Finite-size gap criteria for a qutrit chain with a matrix-product ground state

On an infinite chain with the states |0⟩, |1⟩, |2⟩, Ω has amplitudes ⋯A(s₁)A(s₂)⋯, where
A(0) = [[1,−1], [−1,1]]
A(1) = [[0,1], [−1,1]]
A(2) = [[0,0], [1,1]]
In H = Σhᵢ, each h projects 2 adjacent sites on the kernel of their density matrix in Ω. Bound the bulk gap Δ.

All bounds are rounded outwards (lower ones down, upper ones up). The percentage width comes from the printed bounds, as does the percentage after “at least”, which is rounded down.

The entries of A(s₁)A(s₂) give the 2-site states that occur in Ω:
(1,1): 2|00⟩ + |01⟩ − |02⟩ − |10⟩ − |11⟩ + |12⟩
(1,2): −2|00⟩ − |02⟩ + |10⟩ + |11⟩ + |12⟩
(2,1): −2|00⟩ − |01⟩ + |02⟩ − 2|10⟩ − |11⟩ + |12⟩ − |21⟩ + |22⟩
(2,2): 2|00⟩ + |02⟩ + 2|10⟩ + |12⟩ + 2|21⟩ + |22⟩
They span 4 of 9 dimensions. Products of length 2 span all 2×2 matrices and 3 sites have exactly 4 zero-energy states. So on any longer stretch those differ only by their end indices, and Ω is the infinite chain's only one. The range of h is the orthogonal complement, spanned by these orthogonal vectors (squared norms in brackets):
φ₁ = |20⟩ (1)
φ₂ = |10⟩ − |11⟩ − |21⟩ (3); φ₃ = |02⟩ + |12⟩ − 2|22⟩ (6); φ₄ = 2|00⟩ − 4|01⟩ − |02⟩ + 2|11⟩ + |12⟩ − 2|21⟩ (30); φ₅ = |00⟩ + 4|01⟩ + 3|02⟩ + 4|11⟩ + |12⟩ − 4|21⟩ + 2|22⟩ (63)

H² is H plus anticommutators, and only those of overlapping terms can be negative. Projectors obey {h₁,h₂} ≥ −c(h₁ + h₂), where c² is the largest eigenvalue x < 1 of h₁h₂. Its distinct blocks with such an x above 0:
On the 27 states connected to |000⟩ h₁ and h₂ have ranks 15 and 15; x = 0.157
So c ≤ 0.397: H² ≥ (1 − 2c)H gives Δ ≥ 0.206.

Finite-size criteria. Let εₘ be the least nonzero level of m consecutive terms. Here ε₅ ≥ 0.5689, so for weights wⱼ the translates of (Σwⱼhⱼ)² sum to at least ε₅(Σwⱼ)²H/5, by Cauchy–Schwarz. That sum counts the products of terms n apart with weight qₙ = Σwⱼwⱼ₊ₙ. Compared with q₁H², it lacks only products of commuting terms, which are ≥ 0, and h² = h bounds its excess.
Knabe's flat weights: w = (1, 1, 1, 1, 1), q = (5, 4, 3, 2, 1), so 4H² + H ≥ (5²/5)·0.5689H, and Δ ≥ 0.461.
Gosset and Mozgunov's j(m + 1 − j): w = (5, 8, 9, 8, 5), q = (259, 224, 154, 80, 25), so 224H² + 35H ≥ (35²/5)·0.5689H, and Δ ≥ 0.465.

The transfer map E(X) = ΣA(s)XA(s)ᵀ is [[1,−1,−1,2], [−1,1,0,0], [−1,0,1,0], [3,−1,−1,3]] on X₁₁,X₁₂,X₂₁,X₂₂. From (x + 1)(x − 1)²(x − 5) = 0 its top eigenvalue is λ = 5, with left eigenvector L = [[2,−1], [−1,2]] and right R = [[4,−1], [−1,7]]. The next in modulus is 1, so the correlation length is 0.621.

Upper bound. Superpose, with phases zˣ = e^(ikx), the states in which site x has B in place of A, where B(0) = e₂₁, B(1) = −2e₁₂ + 2e₂₂, B(2) = −4e₂₂ in matrix units eᵢⱼ. A term of H feels only the copies with B under it, and each φ contributes:
φ | N = ⟨φ|BA + zAB⟩ | tr(N†LNR)/‖φ‖²
φ₁ | (4+z)e₂₁ − 4e₂₂ | 424 + 80 cos k
φ₂ | ze₁₁ − 2ze₁₂ + (−4+z)e₂₁ + (4−4z)e₂₂ | 604/3 − (424/3) cos k
φ₃ | −2e₁₁ − 2e₁₂ + 10e₂₁ + 10e₂₂ | 372
φ₄ | (2−2z)e₁₁ + (−6+12z)e₁₂ + (−8+2z)e₂₁ + (8−8z)e₂₂ | 3884/15 − (3524/15) cos k
φ₅ | (6−z)e₁₁ − 10e₁₂ + (−29+z)e₂₁ + (21+8z)e₂₂ | 23302/63 + (5822/63) cos k
The sum 512234/315 − (64214/315) cos k, over λ²tr(LR) = 600, is the energy per site: 2489/1050 at k = 0. Less their component −19/40 along Ω, copies 0,1,2,3 sites apart overlap by 3.11, 0.486, 0.0837, 0.0194, and the Fourier sum of all overlaps is the squared norm per site, 4.295. So Δ ≤ 0.552. The single mode Σₓe^(ikx)(Oₓ − ⟨O⟩)Ω with O = |0⟩⟨0| and k = 0 gives 0.660. Optimizing B on 1, 2, 3, 4, 5 sites (8, 24, 72, 216, 648 parameters, 3 s) gives Δ ≤ 0.5466, 0.53959, 0.539551, 0.539549, 0.539549 at k = 0.

The lower bounds from each length follow. A semidefinite program also finds a γ for which H² − γH splits into positive m-term pieces and positive distant products, so Δ ≥ γ.
m | largest matrix | εₘ ≥ | Knabe | Gosset–Mozgunov | unknowns in the program | γ | seconds
2 | 27 | 0.6037 | 0.2074 | 0.2074 | 11 | 0.411 | 0.02
3 | 81 | 0.6012 | 0.4018 | 0.418 | 276 | 0.5328 | 0.1
4 | 243 | 0.5690 | 0.425 | 0.439 | 3003 | 0.539462 | 9.7
5 | 729 | 0.5689 | 0.461 | 0.465 | – | not run | 0.4

So 0.539462 ≤ Δ ≤ 0.539549, a width of 0.016% of the upper bound. The level ε₅ exceeds Δ by at least 5.4%.

Multiplying A(0) by t and rebuilding h gives these brackets, from γ on 3 terms and B on 4 sites:
t | correlation length | Δ
1/3 | 0.948 | 0.0956 to 0.105
1/2 | 0.889 | 0.249 to 0.260
1 | 0.621 | 0.532 to 0.540
2 | 0.428 | 0.553 to 0.554
3 | 0.325 | 0.550 to 0.551
So t = 2 has a larger gap than t = 3, despite its longer correlation length.